Covering a molecule with small reduced density matrices: 8 electrons in 7 orbitals of the molecule O=C=CN=O

The molecule C₂HNO₂ (SMILES O=C=CN=O, with its heavy atoms numbered from the left). It lies in the xy plane. Bond lengths in Å: O1–C2 1.15; C2–C3 1.33; N–O5 1.21. We keep 8 electrons in 7 localized RHF/6-31G orbitals, and freeze the other 28. Filled in the mean field: 1 = σ(C2–C3), 2 = πz(N–O5), 3 = p(O5), 4 = πz(C2–C3). Empty: 5 = πz*(N–O5), 6 = πz*(O1–C2–C3), 7 = σ*(C2–C3).

H = Σ h_pq E_pq + ½ Σ (pq|rs)(E_pq E_rs − δ_qr E_ps), where E_pq = a_p†a_q + b_p†b_q, and a and b annihilate up and down electrons. Our bounds are for this finite model, defined by these rounded integrals, with h_pq = h_qp, (pq|rs) = (qp|rs) = (rs|pq) and all others zero. Repulsion integrals under 10 were replaced by their mean field. All energies are in millihartree.
h11 = −3610, h22 = −3243, h33 = −3351, h44 = −2843, h55 = −2810, h66 = −2326, h77 = −2293, h13 = 2, h17 = 92, h24 = −45, h25 = 238, h26 = 67, h37 = 10, h45 = −40, h46 = −96, h56 = −65
(11|11) = 751, (11|22) = 231, (11|33) = 214, (11|44) = 493, (11|55) = 274, (11|66) = 504, (11|77) = 686, (22|22) = 573, (22|33) = 582, (22|44) = 258, (22|55) = 528, (22|66) = 215, (22|77) = 241, (33|33) = 788, (33|44) = 227, (33|55) = 484, (33|66) = 200, (33|77) = 218, (44|44) = 457, (44|55) = 315, (44|66) = 412, (44|77) = 500, (55|55) = 578, (55|66) = 245, (55|77) = 297, (66|66) = 499, (66|77) = 497, (77|77) = 692
(14|14) = 57, (16|16) = 32, (17|17) = 143, (23|23) = 26, (24|24) = 15, (25|25) = 168, (35|35) = 14, (45|45) = 44, (46|46) = 102, (47|47) = 27, (56|56) = 13, (67|67) = 37
(11|17) = 25, (11|24) = −26, (11|25) = 35, (11|26) = 28, (11|37) = −12, (11|45) = −70, (11|46) = −28, (11|56) = −29, (22|17) = −17, (22|24) = 17, (22|25) = −78, (22|26) = −40, (22|45) = 69, (22|46) = 27, (22|56) = 22, (33|17) = −11, (33|25) = −166, (33|26) = −48, (33|37) = 14, (33|45) = 55, (33|46) = 19, (33|56) = 31, (44|17) = −35, (44|25) = 51, (44|26) = 13, (44|45) = −49, (44|46) = 42, (44|56) = −35, (55|17) = −36, (55|24) = 39, (55|25) = 33, (55|26) = −27, (55|45) = 74, (55|46) = 49, (66|17) = 50, (66|24) = −22, (66|25) = 25, (66|26) = 30, (66|45) = −47, (66|46) = −55, (66|56) = −14, (77|17) = −19, (77|24) = −19, (77|25) = 45, (77|26) = 22, (77|37) = −11, (77|45) = −70, (77|46) = 10, (77|56) = −39
(14|15) = −17, (14|16) = −19, (14|47) = −10, (14|57) = 10, (14|67) = −41, (15|67) = 11, (16|47) = −22, (16|67) = 20, (17|25) = −12, (17|26) = 15, (17|45) = 14, (17|46) = −91, (17|56) = 22, (23|35) = −18, (24|25) = 35, (24|45) = 18, (24|46) = 12, (25|26) = 20, (25|45) = 12, (25|46) = 15, (25|56) = −20, (26|46) = −16, (45|46) = −10, (45|56) = 15, (46|56) = −23, (47|57) = −10

We want to raise a lower bound on the energy E of the lowest singlet by treating small clusters of orbitals exactly. Which clusters should they be, and how much does it matter that they agree where they overlap? The variational 2-RDM (two-electron reduced density matrix) lower bound, or bootstrap, is a semidefinite program. Its unknowns are the one- and two-body moments (expectation values), and it minimizes ⟨H⟩ under conditions that the true state meets. The moments that it finds, the minimizer, need not be those of any state. They can be taken real, and averaged over spin rotations and the changes of orbitals' signs that leave H unchanged. We start with the sum rules ⟨N⟩ = 8, ⟨E_pq N⟩ = 8⟨E_pq⟩ and ⟨S²⟩ = 0, and with ⟨O†O⟩ ≥ 0 for every O that removes two electrons (the P condition), adds two (Q) or moves one (G). At each step we try several further conditions, and keep the cheapest that gains at least nine tenths as much as the best.

For orbital 1, say, α1 = a1†a1, β1 = b1†b1, α1′ = 1 − α1, n1 = E11, m1 = 2 − n1, S1 is its spin, and z1, s1 and d1 project on zero, single and double occupation. A configuration lists the number of electrons in each orbital. The upper bound comes from a trial state, here the lowest singlet eigenvector, at −15776.545. Its main configurations, with their weights rounded down, are 2222000 91.4%, 2022200 4.2%, 2220020 1.2%, 1221011 0.60%, 2022110 0.46%, 2122100 0.45%. Numbers are computed in floating point unless they are called proved. Proved bounds are rounded outwards. Unproved energies and gains can be off by 1 in their last digit, as we round them so that they add up. Working uses the printed numbers, an expectation value given without working uses the unrounded moments, and a 0 may be a small number rounded.

Step 1. P, Q and G give −15781.218, which leaves a gap of 4.673. We show a few of the moments, rounded, in units of 10⁻⁴. We mostly pick ones that differ a lot from the trial state's, or that a test below depends on.
moment | meaning | trial state | minimizer
z1 | σ(C2–C3) empty | 27 | 35
m1n6 | holes in σ(C2–C3) times electrons in πz*(O1–C2–C3) | 83 | 139
m1n7 | holes in σ(C2–C3) times electrons in σ*(C2–C3) | 168 | 198
m4n5 | holes in πz(C2–C3) times electrons in πz*(N–O5) | 93 | 519
n5n6 | electrons in πz*(N–O5) times electrons in πz*(O1–C2–C3) | 99 | 562
S1·S6 | spin correlation of σ(C2–C3) and πz*(O1–C2–C3) | 16 | 25
E54² | a pair from πz(C2–C3) to πz*(N–O5) | −391 | −1201
Against the trial state, the minimizer changes the terms of H that move no electrons by +5.67. Among the others, it saves most on moving a pair from πz(C2–C3) to πz*(N–O5) (−3.56), then two electrons from σ(C2–C3) and πz(C2–C3) to πz*(O1–C2–C3) and σ*(C2–C3) (−2.36), then an electron from πz(C2–C3) to πz*(N–O5) (−1.38).
With K = n5 + n6 + n7 electrons excited, ⟨K(K − 1)⟩/⟨K⟩ would be 1 for double excitations alone. It is 1.00 in the trial state and 1.63 in the minimizer, whose excitations come in larger bunches.

Erdahl's T1 condition is ⟨O†O + OO†⟩ ≥ 0 for any sum O of products of three annihilators. The three-body terms cancel. T2 is like T1, but for products of a creator followed by two annihilators. The negative eigenvalues of the whole T1 matrix, over spin orbitals, add up to −1332 in those units, with most weight on products of the orbitals 245 (10%), 246 (7%), 256 (6%) and 157 (6%). Those of T2 add up to −7177, led by 5†26 (6%), 5†25 (4%), 5†46 (4%) and 2†45 (4%).

To find the numbered tests, we scan thousands of simple inequalities at the minimizer, and pick a few that it breaks, favouring short ones with a large estimated gain.

(1) X = α6 + α7 − α1′ takes integer values, so X(X − 1) ≥ 0.
⟨½X(X − 1)⟩ = ⟨α1′ − α1′α6 − α1′α7 + α6α7⟩ = 66 − 26 − 64 + 20 = −4, which is impossible. The trial state gives 0.

(2) The spin of πz*(O1–C2–C3) can couple to σ(C2–C3) only while that holds one electron, and S1·S6 is −¾ in a singlet and ¼ in a triplet. So S1·S6 ≤ ¼ s1.
⟨¼ s1 − S1·S6⟩ = ¼(62) − 25 = −9.5, which is impossible. The trial state gives 2.

We can ask that a few orbitals have a positive reduced density matrix, with only the electron numbers and spins that the other orbitals can complete. Its higher moments are new unknowns, shared with any other condition on those orbitals.
A condition's cost is its number of Lagrange multipliers: one for an equation or inequality, and r(r + 1)/2 for each spin block with r rows, which makes 3724 for P, Q and G. Its least eigenvalue is that of its matrix at the current minimizer, in the moments' units, with a row for each distinct product of operators. Its gain is the rise in the bound when we add it and solve again. A density matrix has a row for each allowed state. Higher moments are chosen to make the least eigenvalue as large as possible, even where kept conditions share them.
We rank the small sets of orbitals by an estimate of their gain, and try the leading ones and a few others.
condition | cost | least eigenvalue | gain
density matrix of {1,6} | 15 | −4.8 | 0.049
density matrix of {1,4,7} | 105 | −0.78 | 0.640
density matrix of {1,6,7} | 105 | −1.3 | 0.595
density matrix of {2,5,6} | 105 | −10 | 0.905
density matrix of {4,5,6} | 105 | −4.8 | 0.933
We keep the density matrix of {4,5,6}, and the gap falls to 3.740.

T2′ extends T2 by letting each of its two squares add its own single annihilators, on any of the same orbitals, to O. Braces limit O to some orbitals. Doublet or quartet limits O to that spin. Occupation probabilities are only the diagonal of a density matrix: each pattern of up and down electrons on the orbitals gets a nonnegative probability. Three-positivity is ⟨O†O⟩ ≥ 0 for every O with terms of degree one and three, with the three-body moments as new unknowns.
How much of that density matrix was needed? Each of these follows from it, and is tried in its place.
condition | cost | least eigenvalue | gain | part of its gain
occupation probabilities of {4,5,6} | 36 | 1.1 | 0.000 | 0%
T1 on {4,5,6} | 37 | −28 | 0.215 | 23%
quartet T2 on {4,5,6} | 45 | −43 | 0.336 | 36%
density matrices of {4,5}, {4,6} and {5,6} | 45 | 1.8 | 0.000 | 0%
T2′ on {4,5,6} | 606 | −59 | 0.647 | 69%
T1 on {4,5,6} plus T2′ on {4,5,6} | 643 | – | 0.647 | 69%
three-positivity on {4,5,6} | 1094 | −35 | 0.850 | 91%

Step 2.
moment | meaning | trial state | minimizer
z1 | σ(C2–C3) empty | 27 | 37
m2m4 | holes in πz(N–O5) times holes in πz(C2–C3) | 69 | 259
m4n5 | holes in πz(C2–C3) times electrons in πz*(N–O5) | 93 | 320
S1·S4 | spin correlation of σ(C2–C3) and πz(C2–C3) | −25 | −33
E54² | a pair from πz(C2–C3) to πz*(N–O5) | −391 | −902
⟨K(K − 1)⟩/⟨K⟩ is 1.34, against 1.00 in the trial state.

(3) The spin of σ(C2–C3) can't pair fully with πz(C2–C3) and σ*(C2–C3) at once. They have spin j ≤ 1, and its product with a spin ½ is at least −(j + 1)/2. So S1·(S4 + S7) ≥ −s1.
⟨s1 + S1·S4 + S1·S7⟩ = 63 + (−33) + (−44) = −14, which is impossible. The trial state gives 2.8.

(4) W = 3 S1·S7 − 5 S1·S6 vanishes unless σ(C2–C3) has an unpaired electron. If only orbital 7 has one too, W ≥ −9/4, and if only 6 has, W ≥ −5/4. If both have, W is −½ in the quartet and −3 or 4 in the doublets. So W ≥ −3 s1.
⟨3 s1 + 3 S1·S7 − 5 S1·S6⟩ = 3(63) + 3(−44) − 5(26) = −73, which is impossible. The trial state gives 5.7.

An independent density matrix keeps its higher moments to itself, which matters only if it has two or more orbitals in common with another.
condition | cost | least eigenvalue | gain if independent | gain
density matrix of {1,4,7} | 105 | −1.0 | – | 0.732
density matrix of {1,6,7} | 105 | −1.3 | – | 0.764
density matrix of {2,5,6} | 105 | −3.3 | 0.312 | 0.324
density matrix of {2,6,7} | 105 | 0.28 | – | 0.000
We keep the density matrix of {1,6,7}, and the gap falls to 2.976.

Step 3. The unit is now 10⁻⁵.
moment | meaning | trial state | minimizer
m1n7 | holes in σ(C2–C3) times electrons in σ*(C2–C3) | 1679 | 1926
m2m4 | holes in πz(N–O5) times holes in πz(C2–C3) | 689 | 2718
m4n5 | holes in πz(C2–C3) times electrons in πz*(N–O5) | 933 | 3153
m4n7 | holes in πz(C2–C3) times electrons in σ*(C2–C3) | 785 | 1359
E54² | a pair from πz(C2–C3) to πz*(N–O5) | −3908 | −7568
⟨K(K − 1)⟩/⟨K⟩ is 1.33, against 1.00 in the trial state.

The negative eigenvalues of T1 add up to −6872, led by 245 (12%), 256 (8%), 147 (7%) and 456 (6%). Those of T2 add up to −32854, led by 5†25 (4%), 6†25 (4%), 4†25 (4%) and 4†46 (3%).

(5) X = α1′ + α4′ − α7 takes integer values, so X(X − 1) ≥ 0.
⟨½X(X − 1)⟩ = ⟨α7 + α1′α4′ − α1′α7 − α4′α7⟩ = 701 + 182 − 629 − 277 = −23, which is impossible. The trial state gives 0.9.

condition | cost | least eigenvalue | gain if independent | gain
density matrix of {1,4,7} | 105 | −5.3 | 0.180 | 0.181
density matrix of {2,3,6} | 105 | −0.03 | – | 0.000
density matrix of {2,4,5} | 105 | −18 | 0.547 | 0.597
density matrix of {2,4,6} | 105 | −14 | 0.153 | 0.178
density matrix of {2,5,6} | 105 | −31 | 0.314 | 0.330
We keep the density matrix of {2,4,5}, and the gap falls to 2.379.

Step 4. The unit is now 10⁻⁴.
moment | meaning | trial state | minimizer
d7 | σ*(C2–C3) doubly occupied | 26 | 34
m4n5 | holes in πz(C2–C3) times electrons in πz*(N–O5) | 93 | 193
n5n7 | electrons in πz*(N–O5) times electrons in σ*(C2–C3) | 14 | 90
S4·S7 | spin correlation of πz(C2–C3) and σ*(C2–C3) | 15 | 22
E54² | a pair from πz(C2–C3) to πz*(N–O5) | −391 | −742
Against the trial state, the minimizer changes the terms of H that move no electrons by +3.85. Among the others, it saves most on moving a pair from πz(C2–C3) to πz*(N–O5) (−1.55), then a pair from σ(C2–C3) to σ*(C2–C3) (−0.79), then two electrons from σ(C2–C3) and πz(C2–C3) to πz*(O1–C2–C3) and σ*(C2–C3) (−0.76).
⟨K(K − 1)⟩/⟨K⟩ is 1.21, against 1.00 in the trial state.

(6) W = 3 S1·S7 − 5 S4·S7 vanishes unless σ*(C2–C3) has an unpaired electron. If only orbital 1 has one too, W ≥ −9/4, and if only 4 has, W ≥ −5/4. If both have, W is −½ in the quartet and −3 or 4 in the doublets. So W ≥ −3 s7.
⟨3 s7 + 3 S1·S7 − 5 S4·S7⟩ = 3(69) + 3(−43) − 5(22) = −32, which is impossible. The trial state gives 8.6.

condition | cost | least eigenvalue | gain if independent | gain
density matrix of {1,4,7} | 105 | −0.86 | 0.266 | 0.266
density matrix of {2,3,5} | 105 | 0 | 0.000 | 0.000
density matrix of {2,5,6} | 105 | −1.2 | 0.125 | 0.170
density matrix of {4,6,7} | 105 | −0.58 | 0.025 | 0.048
The last addition has raised the gain of the density matrix of {1,4,7} from 0.181 to 0.266. We keep the density matrix of {1,4,7}, and the gap falls to 2.113.

Step 5.
moment | meaning | trial state | minimizer
m2m4 | holes in πz(N–O5) times holes in πz(C2–C3) | 69 | 129
m4n5 | holes in πz(C2–C3) times electrons in πz*(N–O5) | 93 | 174
n5n6 | electrons in πz*(N–O5) times electrons in πz*(O1–C2–C3) | 99 | 174
E54² | a pair from πz(C2–C3) to πz*(N–O5) | −391 | −612
E71² | a pair from σ(C2–C3) to σ*(C2–C3) | −977 | −1032
⟨K(K − 1)⟩/⟨K⟩ is 1.15, against 1.00 in the trial state.

The negative eigenvalues of T1 add up to −373, led by 146 (9%), 245 (8%), 167 (7%) and 456 (6%). Those of T2 add up to −1752, led by 5†25 (3%), 6†46 (3%), 5†56 (3%) and 6†25 (3%).

condition | cost | least eigenvalue | gain if independent | gain
density matrix of {1,2,6} | 105 | 0.30 | 0.000 | 0.000
density matrix of {1,3,7} | 105 | −0.15 | 0.006 | 0.029
density matrix of {1,5,7} | 105 | −0.27 | 0.005 | 0.006
density matrix of {2,5,6} | 105 | −0.81 | 0.089 | 0.137
density matrix of {4,6,7} | 105 | 0.35 | 0.000 | 0.019
We keep the density matrix of {2,5,6}, and the gap falls to 1.976.

These five additions cost 525. Leaving out each addition in turn would lose 0.277, 0.239, 0.441, 0.233 and 0.137. For comparison, P, Q and G would leave 1.788 with the density matrices of all triples at a cost of 3675, or 0.735 with all of T1 at a cost of 6958, or 0.068 with all of T2′ at a cost of 74781.

For the conditions that we kept, the Lagrange multipliers write H as a constant plus terms with nonnegative expectation values (a sum-of-squares certificate, too long to print). Rounding them and the trial state, checking in exact arithmetic and rounding the result outwards proves −15778.522 ≤ E ≤ −15776.545.
Evaluating the certificate in the trial state shows where the remaining gap is, rounded so as to add up: 0.174 in P, 0.204 in Q, 1.051 in G, 0.216 in the density matrix of {4,5,6}, 0.044 in the density matrix of {1,6,7}, 0.126 in the density matrix of {2,4,5}, 0.125 in the density matrix of {1,4,7} and 0.036 in the density matrix of {2,5,6}.